Bounds on the magnetization curve of the spin-1/2 Heisenberg antiferromagnet on a modulated square lattice, J = (1/4, 1, 3/4, 1)

Spins 1/2 sit on an infinite square lattice with a periodic pattern of couplings. Its 2D cell has four sites (A1, A2, B1, B2), and B2(0,1) is B2 shifted by (0,1) cells. Each cell's eight bonds form four symmetry classes:
class 1, J₁ = 1/4: A1–B1, A2–B2 (making dimers)
class 2, J₂ = 1: B1–B2(0,1), B1–B2(−1,1) (making chains)
class 3, J₃ = 3/4: A1–A2, A1–A2(−1,0) (making chains)
class 4, J₄ = 1: A1–B1(1,0), A2–B2(1,0) (making dimers)
H = Σ J Sᵢ·Sⱼ − h Σ Sᶻᵢ counts each bond once, with ħ = 1. Bound the ground-state energy per site e at every h ≥ 0, and the field h* at which all spins become polarized.

Decimal bounds and ranges are rounded outwards (lower ends down, upper ends up). Gaps come from the rounded bounds.

Let c₁, c₂, c₃, c₄ be the mean of ⟨S·S⟩ over each class, and m that of ⟨Sᶻ⟩, which by site letter is m = (1/2)m(A) + (1/2)m(B). Then e = (1/8)c₁ + (1/2)c₂ + (3/8)c₃ + (1/2)c₄ − hm. A piece with total spin T has Tᶻ ≤ T, so any rising line under its levels, plotted against T, is an operator inequality in Tᶻ. Averaged over the piece's symmetry copies, it holds for these means in any state. S₁, S₂, … are a piece's spins as listed, and a sum of spins shares its letter with its quantum number.

The bond A1–B1 has levels −3/4, 1/4 at T = 0, 1, so c₁ ≥ max[−3/4, m(A) + m(B) − 3/4].
The bond B1–B2(0,1) likewise gives c₂ ≥ max[−3/4, 2m(B) − 3/4].
The bond A1–A2 likewise gives c₃ ≥ max[−3/4, 2m(A) − 3/4].
The bond A1–B1(1,0) likewise gives c₄ ≥ max[−3/4, m(A) + m(B) − 3/4].
(a) On the three-arm star {B1, A1(−1,0), B2(0,1), B2(−1,1)}, K = S₂+S₃+S₄ and T = S₁+K give S₁·K = (1/2)T(T+1) − (1/2)K(K+1) − 3/8. Its lowest level for each T is −3/4, −5/4, 3/4 at T = 0, 1, 2, and Tᶻ averages to m(A) + 3m(B). So
  2c₂ + c₄ ≥ max[−5/4, 2m(A) + 6m(B) − 13/4].
(b) On the four-arm star {A1, A2, B1, A2(−1,0), B1(1,0)}, K = S₂+S₃+S₄+S₅ and T = S₁+K give S₁·K = (1/2)T(T+1) − (1/2)K(K+1) − 3/8. Its lowest level for each T is −1, −3/2, 1 at T = 1/2, 3/2, 5/2, and Tᶻ averages to 3m(A) + 2m(B). So
  c₁ + 2c₃ + c₄ ≥ max[−3/2, (15/2)m(A) + 5m(B) − 21/4].
(c) On the square {A1, B2(0,1), B1, B1(1,0)} (opposite corners first), K = S₁+S₂, L = S₃+S₄ and T = K+L give K·L = (1/2)T(T+1) − (1/2)L(L+1) − (1/2)K(K+1). Its lowest level for each T is −2, −1, 1 at T = 0, 1, 2, and Tᶻ averages to m(A) + 3m(B). So
  c₁ + 2c₂ + c₄ ≥ max[−2, m(A) + 3m(B) − 2, 2m(A) + 6m(B) − 3].
(d) The three-arm star {A1, A2, A2(−1,0), B1(1,0)} has the levels of (a), and Tᶻ averages to 3m(A) + m(B). So
  2c₃ + c₄ ≥ max[−5/4, 6m(A) + 2m(B) − 13/4].

Minimizing e under these, with c₁ ≤ 1/4, c₂ ≤ 1/4, c₃ ≤ 1/4, c₄ ≤ 1/4, |m(A)| ≤ 1/2 and |m(B)| ≤ 1/2, gives a broken line:
h | optimal c₁, c₂, c₃, c₄ | optimal m(A), m(B) | e ≥
0 to 1/8 | −1/4, −1/4, −1/4, −3/4 | 1/4, −1/4 | −5/8
1/8 to 1 | −1/4, −11/28, −11/28, −13/28 | 5/28, 3/28 | −17/28 − (1/7)h
1 to 5/2 | −1/12, −5/12, −5/12, −5/12 | 1/6, 1/6 | −7/12 − (1/6)h
5/2 to 13/4 | −1/12, −5/12, 1/4, −1/12 | 1/2, 1/6 | −1/6 − (1/3)h
above 13/4 | 1/4, 1/4, 1/4, 1/4 | 1/2, 1/2 | 3/8 − (1/2)h
As e is concave in h, and its slope is at least −1/2, only the corners need proof, each by a positive combination of the inequalities:
  h = 0: e = (1/16)c₄ + (1/4)(2c₂ + c₄) + (1/8)(c₁ + 2c₃ + c₄) + (1/16)(2c₃ + c₄) ≥ −3/64 − 5/16 − 3/16 − 5/64 = −5/8
  h = 1/8: e = (1/16)(c₄ − m(A) − m(B)) + (1/4)(2c₂ + c₄) + (1/8)(c₁ + 2c₃ + c₄) + (1/16)(2c₃ + c₄) ≥ −3/64 − 5/16 − 3/16 − 5/64 = −5/8
  h = 1: e = (1/8)(c₃ − 2m(A)) + (1/8)(c₄ − m(A) − m(B)) + (1/8)(2c₂ + c₄) + (1/8)(c₁ + 2c₂ + c₄ − m(A) − 3m(B)) + (1/8)(2c₃ + c₄) ≥ −3/32 − 3/32 − 5/32 − 1/4 − 5/32 = −3/4
  h = 5/2: e = (1/4)(c₂ − 2m(B)) + (3/8)(c₃ − 2m(A)) + (3/8)(c₄ − m(A) − m(B)) + (1/8)(c₁ + 2c₂ + c₄ − m(A) − 3m(B)) ≥ −3/16 − 9/32 − 9/32 − 1/4 = −1
  h = 13/4: e = (1/4)(−m(A)) + (1/8)(c₁ − m(A) − m(B)) + (1/2)(c₂ − 2m(B)) + (3/8)(c₃ − 2m(A)) + (1/2)(c₄ − m(A) − m(B)) ≥ −1/8 − 3/32 − 3/8 − 9/32 − 3/8 = −5/4

Trial states give upper bounds. In the cone state the spins have azimuth 0° at A1, 180° at A2, 180° at B1, 0° at B2 in every cell, and one polar angle θ. So e ≤ −(3/8) sin²θ + (3/8) cos²θ − (1/2)h cos θ, which is least at cos θ = (1/3)h, up to 1.
State 1 has A1 and B2 down and the rest up: c₁ = −1/4, c₂ = −1/4, c₃ = −1/4, c₄ = −1/4 and m = 0, so e ≤ −3/8.
State 2 has all spins up: c₁ = 1/4, c₂ = 1/4, c₃ = 1/4, c₄ = 1/4 and m = 1/2, so e ≤ 3/8 − (1/2)h.

The pieces are added one at a time below. Gaps are relative to 0.375, the size of the trial energy at h = 0. The last column is what the inequalities allow once e is at most the trial energy, before that is rounded.
h | e ≥ from bonds | with (a) | with (b) | with (c) | with (d) | e ≤ | gap | m over its saturated value
0 | −1.125 | −0.875 | −0.657 | −0.657 | −0.625 | −0.375 (state 1) | 67% | ≤ 0.50
0.5 | −1.125 | −0.875 | −0.704 | −0.704 | −0.679 | −0.395 (cone) | 76% | ≤ 0.61
1 | −1.125 | −0.900 | −0.773 | −0.770 | −0.750 | −0.458 (cone) | 78% | ≤ 0.71
1.5 | −1.125 | −0.950 | −0.862 | −0.847 | −0.834 | −0.562 (cone) | 73% | ≤ 0.79
2 | −1.125 | −1.000 | −0.951 | −0.924 | −0.917 | −0.708 (cone) | 56% | 0.08 to 0.87
2.5 | −1.125 | −1.050 | −1.041 | −1.000 | −1.000 | −0.895 (cone) | 28% | 0.22 to 0.95
3 | −1.188 | −1.175 | −1.175 | −1.167 | −1.167 | −1.125 (state 2) | 11% | 0.50 to 1.00

Above h = 13/4 the lower bound equals the polarized state's energy, so h* ≤ 13/4. The cone is lower than that state up to h = 3. Small tilts εu, with u = 2, −2, −3, 3 on A1, A2, B1, B2, do better. As Σ(uᵢ − uⱼ)² is 50, 72, 32 and 50 by class, they change a cell's energy by ε²/2 times hΣSᵢuᵢ² − ΣJSᵢSⱼ(uᵢ − uⱼ)² = 13h − 317/8, which is negative for h < 317/104. So 3.048 ≤ h* ≤ 3.250.